Extinction rate of a population with double branching and drift

Each site of an infinite chain is empty (0) or holds a particle (1). Strings of adjacent sites change as follows:
1 → 0 at rate 1
010 → 111 at rate 1
01 → 10 at rate 0.25
Bound the gap α above the empty state: the supremum of the rates at which the mean particle number decays exponentially from every finite start.

Bounds are rounded outwards (lower ones down, upper ones up). The percentage width comes from the printed bounds.

Let [w] count the occurrences of a pattern w, with * for any site, and let a prime denote the expected rate of change. Empty sites can be eliminated, as in [10] = [1] − [11]. Then
[1]′ = [1] − 4[11] + 2[111]
[11]′ = 2[1] − 6.25[11] + 2.25[1*1] − [1*11] − [11*1] + 2[1111]
[1*1]′ = [1] − 1.75[11] − 2.5[1*1] + [111] + 2.25[1**1] − 1.25[1*11] − 0.75[11*1] − [1**11] + [1*111] − [11**1] + [111*1]
[111]′ = [1] − 2[11] + 2[1*1] − 4.25[111] + 0.25[11*1] − 2[11*11] + 2[11111]

Lower bounds. These equations need not close. It is enough to find a combination F, at least a multiple of the particle number, with F′ ≤ −γF in every finite configuration; then α ≥ γ.
- F = [1] has F′ = [1] − 4[11] + 2[111]. On the configurations 1, 11, 101, 111, 1001, 1011, 1101, 1111, −F′/F is −1.00, 1.00, −1.00, 1.00, −1.00, 0.33, 0.33, 1.00. In general −F′ + F = 2[11] + 2[011] ≥ 0, which does not show decay.
- F = 2[1] − [11] = [1] + [01] has F′ = −1.75[11] − 2.25[1*1] + 4[111] + [1*11] + [11*1] − 2[1111]. On the configurations 1, 11, 101, 111, 1001, 1011, 1101, 1111, −F′/F is 0, 0.58, 0.56, 0.44, 0, 0.60, 0.60, 0.35. In general −F′ = 0.75[011] + 1.25[101] + [0011] + [0101] ≥ 0, which does not show decay.
- F = 100[1] − 73[11] − 7[1*1] + 25[111] = 45[1] + 30[01] + 7[001] + 18[010] has F′ = −28[1] + 18.5[11] − 96.75[1*1] + 86.75[111] − 15.75[1**1] + 81.75[1*11] + 84.5[11*1] − 146[1111] + 7[1**11] − 7[1*111] + 7[11**1] − 50[11*11] − 7[111*1] + 50[11111]. On the configurations 1, 11, 101, 111, 1001, 1011, 1101, 1111, −F′/F is 0.28, 0.30, 0.79, 0.33, 0.36, 0.44, 0.43, 0.33. In general −F′ − 0.28F = 1.9[11] + 0.5[111] + 32.75[0101] + 4.5[0111] + 1.79[1001] + 29.96[1010] + 0.04[00011] + 7[01001] + 36[01010] + 6.96[10010] ≥ 0, so α ≥ 0.28.

Upper bounds. Ending the process once its particles span more than 3 sites only speeds the decay. The shapes 1, 11, 101, 111 then have the generator G = [[−2,0,0,1], [2,−2.25,0.25,0], [2,0.25,−4.5,0], [0,2,1,−3.25]]. The vector f = (13, 18, 8, 17) has −Gf = (9, 12.5, 5.5, 11.25) ≤ 0.695f, so α ≤ 0.695. Widths 2, 4, 6, 9, 12 with f optimized give 2.00, 0.504, 0.406, 0.3749, 0.3700 (the last in 4 s).

An F with F′ ≥ −γF likewise gives α ≤ γ. Linear programs over the patterns up to each length, verified in integers, give:
length | α ≥ | α ≤ | seconds
1 | fails (≈ −1.0) | 1.00 | 0.2
2 | none | 0.743 | 0.2
3 | 0.291 | 0.538 | 0.2
4 | 0.351 | 0.448 | 0.2
5 | 0.3647 | 0.406 | 0.3
6 | 0.3680 | 0.387 | 0.7
8 | 0.3688 | 0.3738 | 11

So 0.3688 ≤ α ≤ 0.3700, a width of 0.32% of the upper bound. Of the lengths tried, 3 is the first to prove exponential extinction.